Using the spin of an open shell in a 2-RDM bound: 7 electrons in 6 orbitals of NC···H···OCH₃ with H1 1.29 Å from C2 and 1.19 Å from O

The reacting complex NC···H···OCH₃, with H1 1.29 Å from C2 and 1.19 Å from O, in a straight line. Bond lengths in Å: C2–N 1.14. We keep 7 electrons in 6 atom-centred combinations of ROHF/6-31G orbitals of the doublet, and freeze the other 24. They are 1 = s(O), 2 = s(H1), 3 = sp(C2→H1), 4 = p(C2), 5 = p(N), 6 = p(O).

H = Σ h_pq E_pq + ½ Σ (pq|rs)(E_pq E_rs − δ_qr E_ps), where E_pq = a_p†a_q + b_p†b_q, and a and b annihilate up and down electrons. Our bounds are for this finite model, defined by these rounded integrals, with h_pq = h_qp, (pq|rs) = (qp|rs) = (rs|pq) and all others zero. Repulsion integrals under 2 were replaced by their mean field. All energies are in millihartree.
h11 = −3588, h22 = −2656, h33 = −2708, h44 = −2351, h55 = −1838, h66 = −2952, h12 = −256, h13 = 17, h14 = −5, h15 = 4, h16 = 125, h23 = −302, h24 = −9, h26 = 223, h34 = −8, h35 = 2, h36 = −1, h45 = −164, h46 = 1, h56 = 1
(11|11) = 934, (11|22) = 456, (11|33) = 261, (11|44) = 220, (11|55) = 149, (11|66) = 771, (22|22) = 876, (22|33) = 478, (22|44) = 363, (22|55) = 211, (22|66) = 415, (33|33) = 770, (33|44) = 611, (33|55) = 323, (33|66) = 241, (44|44) = 629, (44|55) = 373, (44|66) = 205, (55|55) = 754, (55|66) = 143, (66|66) = 806
(12|12) = 7, (13|13) = 2, (16|16) = 127, (23|23) = 11, (24|24) = 3, (26|26) = 14, (34|34) = 88, (35|35) = 2, (45|45) = 6
(11|12) = −9, (11|13) = 22, (11|14) = −3, (11|16) = −37, (11|23) = −15, (11|24) = 2, (11|26) = 23, (11|34) = 4, (11|36) = −4, (11|45) = −4, (11|46) = −2, (22|12) = −20, (22|16) = −77, (22|23) = −10, (22|26) = −43, (22|34) = 2, (22|45) = −9, (33|12) = −18, (33|13) = 6, (33|16) = −29, (33|23) = −12, (33|26) = −12, (33|36) = −14, (33|45) = −19, (44|12) = −12, (44|13) = 4, (44|16) = −20, (44|23) = −15, (44|26) = −8, (44|34) = 4, (44|36) = −9, (44|45) = −9, (55|12) = −6, (55|16) = −10, (55|23) = −6, (55|26) = −4, (55|45) = −15, (66|13) = 16, (66|14) = −2, (66|16) = −11, (66|23) = −13, (66|26) = 35, (66|36) = −4, (66|45) = −3, (66|46) = −2
(12|16) = 7, (12|26) = −2, (13|23) = −2, (13|26) = 2, (16|23) = 4, (16|26) = 17, (16|36) = 2, (23|26) = 2, (24|34) = 2, (26|36) = −2, (34|35) = −10, (34|46) = −2

How cheaply can we narrow the window on the energy E of the lowest doublet, and how much comes from its spin alone? The variational 2-RDM (two-electron reduced density matrix) lower bound, or bootstrap, is a semidefinite program. Its unknowns are the one- and two-body moments (expectation values), and it minimizes ⟨H⟩ under conditions that the true state meets. The moments that it finds, the minimizer, need not be those of any state. They can be taken real, and averaged over spin rotations. For an open shell, averaging over rotations makes the program smaller but the bound weaker. We start with the sum rules ⟨N⟩ = 7, ⟨E_pq N⟩ = 7⟨E_pq⟩ and ⟨S²⟩ = ¾, and with ⟨O†O⟩ ≥ 0 for every O that removes two electrons (the P condition), adds two (Q) or moves one (G). Our plan from the start is to take the state with Sz = S in place of the average over rotations. In the first step we compare that with some cheap conditions, and then we set a target for the gap. At each later step we try further conditions, going on to larger ones, up to a limit, if none gains much. We shortlist them by their results, and from that list keep the cheapest that meets the target, or else the cheapest that gains at least nine tenths as much as the best.

For orbital 1, say, α1 = a1†a1, β1 = b1†b1, α1′ = 1 − α1, S1 is its spin, and s1 projects on single occupation. A configuration lists the number of electrons in each orbital. The upper bound comes from a trial state, here the lowest doublet eigenvector, at −13023.756. Its main configurations, with their weights rounded down, are 211111 28.5%, 202111 19.3%, 211021 7.5%, 202021 6.1%, 211201 6.0%, 201112 4.2%. Numbers are computed in floating point unless they are called proved. Proved bounds are rounded outwards. Unproved energies and gains can be off by 1 in their last digit, as we round them so that they add up. Working uses the printed numbers, an expectation value given without working uses the unrounded moments, and a 0 may be a small number rounded.

Step 1. P, Q and G give −13033.422, which leaves a gap of 9.666. We show a few of the moments, rounded, in units of 10⁻⁴. We mostly pick ones that differ a lot from the trial state's, or that a test below depends on.
moment | meaning | trial state | minimizer
S2·S3 | spin correlation of s(H1) and sp(C2→H1) | −2919 | −2974
S2·S6 | spin correlation of s(H1) and p(O) | −929 | −1152
S3·S4 | spin correlation of sp(C2→H1) and p(C2) | 275 | 385
S5·S6 | spin correlation of p(N) and p(O) | −151 | −29
E62 | an electron from s(H1) to p(O) | −3770 | −3916
E43² | a pair from sp(C2→H1) to p(C2) | −131 | −327
E21E62 | electrons from s(O) to s(H1) and from s(H1) to p(O) | −2160 | −2375
Against the trial state, the minimizer changes the terms of H that move no electrons by −9.38. Among the others, it saves most on moving an electron from s(H1) to p(O) (−8.35).

In this step we search separately for inequalities that involve the total spin, and reserve up to two numbered tests for them, even if other kinds of test promise more. To find the other numbered tests, we scan thousands of simple inequalities and equations at the minimizer, and pick a few that it breaks, favouring short ones with a large estimated gain.

(1) Let T = S4 + S5, the spin of p(C2) and p(N), and R = S − T. They must couple to spin ½, so T·S = ½(S² + T² − R²) is 0 if T² = 0, and otherwise has these ranges: T² = ¾, −¼ to ¾; T² = 2, −½ to 1. So T² − T·S ≥ 0.
⟨T·R⟩ = ⟨S1·S4 + S2·S4 + S3·S4 + S4·S6 + S1·S5 + S2·S5 + S3·S5 + S5·S6⟩ = −42 + (−172) + 385 + 183 + 41 + 147 + (−357) + (−29) = 156
With T·S = T² + T·R, ⟨T² − T·S⟩ = ⟨−T·R⟩ = −156, which is impossible. The trial state gives 48.

(2) X = α2 + α3 + α6 − α1′ − 1 takes integer values, so X(X − 1) ≥ 0.
⟨½X(X − 1)⟩ = ⟨1 + 2 α1′ − α2 − α3 − α6 − α1′α2 − α1′α3 − α1′α6 + α2α3 + α2α6 + α3α6⟩ = 10000 + 2(605) − 3814 − 6500 − 5323 − 598 − 523 − 409 + 821 + 1485 + 3595 = −56, which is impossible. The trial state gives 5.9.

Erdahl's T1 condition is ⟨O†O + OO†⟩ ≥ 0 for any sum O of products of three annihilators. The three-body terms cancel.
(3) This tests the amplitude for moving an electron from s(O) to p(O) with the T1 operators u = a1a2a3 and v = a2a3a6, writing (u,v) for ⟨u†v + vu†⟩.
(u,u) = ⟨α1α2α3 + α1′α2′α3′⟩ = ⟨α1′ − α1′α2 − α1′α3 + α2α3⟩ = 605 − 598 − 523 + 821 = 305
(v,v) = ⟨α2α3α6 + α2′α3′α6′⟩ = ⟨1 − α2 − α3 − α6 + α2α3 + α2α6 + α3α6⟩ = 10000 − 3814 − 6500 − 5323 + 821 + 1485 + 3595 = 264
(u,v) = ⟨−a6†a1 + a6†a1α2 + a6†a1α3⟩ = −604 + 689 + 236 = 321
For O = u − v, (O,O) = 305 + 264 − 2(321) = −73, which is impossible. The trial state gives 13.9.

T2 is like T1, but for products of a creator followed by two annihilators. T2′ extends T2 by letting each of its two squares add its own single annihilators, on any of the same orbitals, to O. Braces limit O to some orbitals. Three sets in braces give the orbitals for each of O's three factors. Doublet or quartet limits O to that spin. We can ask that a few orbitals have a positive reduced density matrix, with only the electron numbers and spins that the other orbitals can complete. Its higher moments are new unknowns, shared with any other condition on those orbitals.
A condition's cost is its number of Lagrange multipliers: one for an equation or inequality, and r(r + 1)/2 for each spin block with r rows, which makes 2034 for P, Q and G. Its least eigenvalue is that of its matrix at the current minimizer, in the moments' units, with a row for each distinct product of operators. Its gain is the rise in the bound when we add it and solve again. A density matrix has a row for each allowed state. Higher moments are chosen to make the least eigenvalue as large as possible, even where kept conditions share them.
Instead of averaging over rotations, we can take the member |ψ⟩ of the multiplet with Sz = S. Its up and down moments are then separate unknowns, the sum rules say that N↑ − 4, N↓ − 3 and S₊ = Σ a_p†b_p annihilate it, and each block has one change in Sz instead of one spin.
To search for good orbitals for a type of condition, we estimate the gains of many choices, solve with up to three of the most promising, and list the best. Other candidates may just take the orbitals of a numbered test. In all we solve with 12 conditions, and list 9.
condition | cost | least eigenvalue | gain
(2) alone | 1 | – | 1.556
(1) for every choice of orbitals | 15 | – | 1.056
T2 on {1,2,3,6}†{4,5}{4,5} | 146 | −110 | 1.944
quartet T1 | 210 | −55 | 2.330
T1 on {1,2,3,6} | 220 | −51 | 3.036
density matrices of {2,3,6}, {2,4,5}, {3,4,5} and {4,5,6} | 416 | −8.9 | 3.386
T2′ on {3,4,5} | 606 | −68 | 1.569
density matrix of {1,2,3,6} | 846 | −1.8 | 4.590
P, Q and G for Sz = S | 5772 | – | 5.901
Taking Sz = S gains most in this table, but we put a low cap on the others' cost. Adding all of T1 instead would gain 7.269 at a cost of 2695. As planned, we take Sz = S from now on, and the gap falls to 3.765. We set a target of 0.3.

Step 2.
moment | meaning | trial state | minimizer
s5 | p(N) singly occupied | 6723 | 6756
α4 − β4 | spin density of p(C2) | 379 | 283
α5 − β5 | spin density of p(N) | −341 | −205
S4·S6 | spin correlation of p(C2) and p(O) | 154 | 25
E43² | a pair from sp(C2→H1) to p(C2) | −131 | −209

(4) In a doublet, the spins of p(C2) and p(N) are correlated equally along every axis, since S4·S5 − 3 S4z S5z has spin 2, which can't couple ½ to ½.
⟨S4·S5 − 3 S4z S5z⟩ = ⟨−½ α4α5 + ½ β4α5 + ½ α4β5 − a4†b5†b4a5 − ½ β4β5⟩ = −½(45) + ½(3237) + ½(3480) − 3344 − ½(6) = −11, which is impossible.

(5) This tests the amplitude for moving two electrons from sp(C2→H1) to p(C2) and p(N) with the T1 operators u = a4a5b5 and v = a3b3a5.
(u,u) = ⟨α4α5β5 + α4′α5′β5′⟩ = ⟨1 − α4 − α5 − β5 + α4α5 + α4β5 + α5β5⟩ = 0
(v,v) = ⟨α3β3α5 + α3′β3′α5′⟩ = ⟨1 − α3 − β3 − α5 + α3β3 + α3α5 + β3α5⟩ = 2409
(u,v) = ⟨−a4†b5†b3a3⟩ = −169
For O = 16u + v, (O,O) = 256(0) + 2409 + 32(−169) = −2999, which is impossible. The trial state gives 1552.

Spin-resolved P, Q and G count only the part of O|ψ⟩ whose spin equals its Sz = M ≥ 0. With O′ = [S₊, O] and O″ = [S₊, O′], its squared norm is ⟨O†O⟩ − ⟨O′†O′⟩/(2M + 2) + ⟨O″†O″⟩/(2(2M + 2)(2M + 3)). The quadrupole sum rules say that all two-body operators of spin 2 have zero expectation in a doublet.
We solve with 14 conditions, and list 11.
condition | cost | least eigenvalue | gain
(5) with any coefficients | 3 | −12 | 0.133
T1 on {5}{3,4}{3,5} | 44 | −16 | 0.375
T2 on {1,2} | 116 | 9.3 | 0.000
quadrupole sum rules | 120 | – | 0.327
T1 on {5}{2,3,5}{3,4,5} | 194 | −24 | 0.687
T2 on {1,2,3,6}†{4,5}{4,5} | 440 | −28 | 0.604
T1 on {2,3,4,5} | 620 | −25 | 1.049
density matrices of {2,3,4}, {2,3,5} and {3,4,5} | 654 | – | 1.418
spin-resolved Q | 786 | −19 | 0.162
spin-resolved P | 786 | −6.3 | 0.079
spin-resolved G | 3294 | −25 | 0.604
We keep the density matrices of {2,3,4}, {2,3,5} and {3,4,5}, and the gap falls to 2.347.

Step 3.
moment | meaning | trial state | minimizer
α5 − β5 | spin density of p(N) | −341 | −299
α6 − β6 | spin density of p(O) | 8280 | 8231
S4·S6 | spin correlation of p(C2) and p(O) | 154 | 83
S5·S6 | spin correlation of p(N) and p(O) | −151 | −99
E62 | an electron from s(H1) to p(O) | −3770 | −3783

(6) In a doublet, the spins of sp(C2→H1) and p(O) are correlated equally along every axis, since S3·S6 − 3 S3z S6z has spin 2, which can't couple ½ to ½.
⟨S3·S6 − 3 S3z S6z⟩ = ⟨−½ α3α6 + ½ β3α6 + ½ α3β6 − a3†b6†b3a6 − ½ β3β6⟩ = −½(7047) + ½(5089) + ½(979) − (−503) − ½(44) = −8.5, which is impossible.

We solve with 13 conditions, and list 9.
condition | cost | least eigenvalue | gain
T2 on {1,2} | 116 | 8.7 | 0.000
quadrupole sum rules | 120 | – | 0.232
T2 on {2,3,6}†{5}{4,5} | 168 | −13 | 0.102
T1 on {2,3,4,5} | 620 | −8.6 | 0.110
T1 on {1,2,3,6} | 620 | −12 | 0.534
density matrices of {1,2,3}, {1,2,6} and {2,3,6} | 654 | – | 0.772
spin-resolved P | 786 | −9.4 | 0.066
spin-resolved Q | 786 | −15 | 0.100
spin-resolved G | 3294 | −18 | 0.501
The last addition has cut the gain of T1 on {2,3,4,5} from 1.049 to 0.110. We keep the density matrices of {1,2,3}, {1,2,6} and {2,3,6}, and the gap falls to 1.575.

Step 4. The unit is now 10⁻⁵.
moment | meaning | trial state | minimizer
α4 − β4 | spin density of p(C2) | 3792 | 4226
α6 − β6 | spin density of p(O) | 82798 | 82380
S3·S4 | spin correlation of sp(C2→H1) and p(C2) | 2752 | 3260
S3·S5 | spin correlation of sp(C2→H1) and p(N) | −3094 | −3679
E62 | an electron from s(H1) to p(O) | −37705 | −37855
Against the trial state, the minimizer changes the terms of H that move no electrons by −1.54. Among the others, it saves most on moving an electron from s(H1) to p(O) (−0.80), then an electron from s(O) to s(H1) (−0.44), then a pair from sp(C2→H1) to p(C2) (−0.31).

(7) In a doublet, the spins of s(O) and s(H1) are correlated equally along every axis, since 3 S1z S2z − S1·S2 has spin 2, which can't couple ½ to ½.
⟨3 S1z S2z − S1·S2⟩ = ⟨−½ α1′α2 + ½ β1′α2 + ½ α1′β2 + a1†b2†b1a2 − ½ β1′β2⟩ = −½(6044) + ½(1928) + ½(2329) + 3721 − ½(5679) = −12, which is impossible.

We solve with 25 conditions, and list 12. From a long list like this one we also drop some at random, but never the best of all.
condition | cost | least eigenvalue | gain
T2 on {1,2} | 116 | 71 | 0.000
quadrupole sum rules | 120 | – | 0.178
T1 on {1,2,3,6} | 620 | −86 | 0.215
density matrices of {1,2,4}, {1,2,5} and {1,3,4} | 654 | – | 0.001
spin-resolved P | 786 | −76 | 0.031
spin-resolved Q | 786 | −178 | 0.045
T2 on {1,2,3,6}†{5}{1,4,5} | 884 | −235 | 0.151
T1 on {4,5}{4,5,6}{1,2,3,4} | 1670 | −311 | 0.390
T1 on {4}{1,2,3,5,6}{2,3,4,5,6} | 1670 | −290 | 0.343
T1 on {1,2,3,4,6} | 2660 | −102 | 0.474
spin-resolved G | 3294 | −221 | 0.242
T2 on {4,5}†{3,4,5}{2,4,5,6} | 3764 | −266 | 0.107
We keep T1 on {1,2,3,4,6}, and the gap falls to 1.101.

Step 5. The unit is now 10⁻⁴.
moment | meaning | trial state | minimizer
α4 − β4 | spin density of p(C2) | 379 | 412
α6 − β6 | spin density of p(O) | 8280 | 8252
S3·S4 | spin correlation of sp(C2→H1) and p(C2) | 275 | 313
S3·S5 | spin correlation of sp(C2→H1) and p(N) | −309 | −353
E62 | an electron from s(H1) to p(O) | −3770 | −3782

We solve with 15 conditions, and list 11.
condition | cost | least eigenvalue | gain
T2 on {1,2} | 116 | 6.0 | 0.000
quadrupole sum rules | 120 | – | 0.081
density matrix of {1,2,4} | 218 | – | 0.000
T2 on {1,2,3,6}†{4,5}{4,5} | 440 | −28 | 0.101
spin-resolved Q | 786 | −7.8 | 0.030
spin-resolved P | 786 | −7.4 | 0.012
T1 on {4,5}{4,5,6}{1,2,3,4} | 1670 | −29 | 0.302
T1 on {2,3,4,5,6} | 2660 | −30 | 0.293
spin-resolved G | 3294 | −15 | 0.125
all of T1 | 8610 | −35 | 0.681
T2 on {2,3,4,5,6}†{2,4,5}{3,4,5} | 11030 | −29 | 0.206
We keep all of T1, and the gap falls to 0.420.

Step 6.
moment | meaning | trial state | minimizer
α5 − β5 | spin density of p(N) | −341 | −335
α6 − β6 | spin density of p(O) | 8280 | 8268
S3·S4 | spin correlation of sp(C2→H1) and p(C2) | 275 | 287
S3·S5 | spin correlation of sp(C2→H1) and p(N) | −309 | −322
E62 | an electron from s(H1) to p(O) | −3770 | −3776

(8) In a doublet, the spins of p(N) and p(O) are correlated equally along every axis, since 3 S5z S6z − S5·S6 has spin 2, which can't couple ½ to ½.
⟨3 S5z S6z − S5·S6⟩ = ⟨½ α5α6 − ½ β5α6 − ½ α5β6 + a5†b6†b5a6 + ½ β5β6⟩ = ½(4772) − ½(5082) − ½(512) + 96 + ½(607) = −11.5, which is impossible.

We solve with 11 conditions, and list 10.
condition | cost | least eigenvalue | gain
quadrupole sum rules | 120 | – | 0.039
density matrix of {1,2,4} | 218 | – | 0.000
spin-resolved P | 786 | 0.10 | 0.000
spin-resolved Q | 786 | −1.3 | 0.015
density matrices of {1,2,4}, {1,2,5}, {1,3,4} and {1,3,5} | 872 | – | 0.000
T1 on {4,5}{4,5,6}{1,2,3,4} | 1670 | 0.14 | 0.000
spin-resolved G | 3294 | −2.0 | 0.054
T2 on {1,2,3,4}†{1,2,3,6}{1,2,3,4,6} | 20272 | −1.5 | 0.034
T2 on {1,2,3,5,6}†{2,3,6}{1,2,3,4,6} | 24720 | −1.7 | 0.040
T2 on {1,2,3,4,6}†{1,2,3,4,5}{1,2,3,4,5,6} | 68450 | −3.2 | 0.193
We keep T2 on {1,2,3,4,6}†{1,2,3,4,5}{1,2,3,4,5,6}, and the gap falls to 0.227.

That meets the target. All three spin-resolved conditions and the quadrupole sum rules, in place of our additions, would leave 2.800. Leaving out each addition in turn would lose 0.013, 0.014, 0.000, 0.060 and 0.193. So all of T1, the costliest that the target can spare, could now be dropped, which would save 8610 and leave a gap of 0.287. For comparison, P, Q and G for Sz = S would leave 0.579 with all of T1 at a cost of 8610, or 0.021 with all of T2′ at a cost of 109632.

For the conditions that we kept, the Lagrange multipliers write H as a constant plus terms with nonnegative expectation values (a sum-of-squares certificate, too long to print). Rounding them and the trial state, checking in exact arithmetic and rounding the result outwards proves −13023.984 ≤ E ≤ −13023.756.
Evaluating the certificate in the trial state shows where the remaining gap is, rounded so as to add up: 0.003 in P, 0.006 in Q, 0.052 in G, 0.007 in the density matrices of {2,3,4}, {2,3,5} and {3,4,5}, 0.014 in the density matrices of {1,2,3}, {1,2,6} and {2,3,6}, 0.036 in all of T1 and 0.109 in T2 on {1,2,3,4,6}†{1,2,3,4,5}{1,2,3,4,5,6}. The other condition has under 0.001.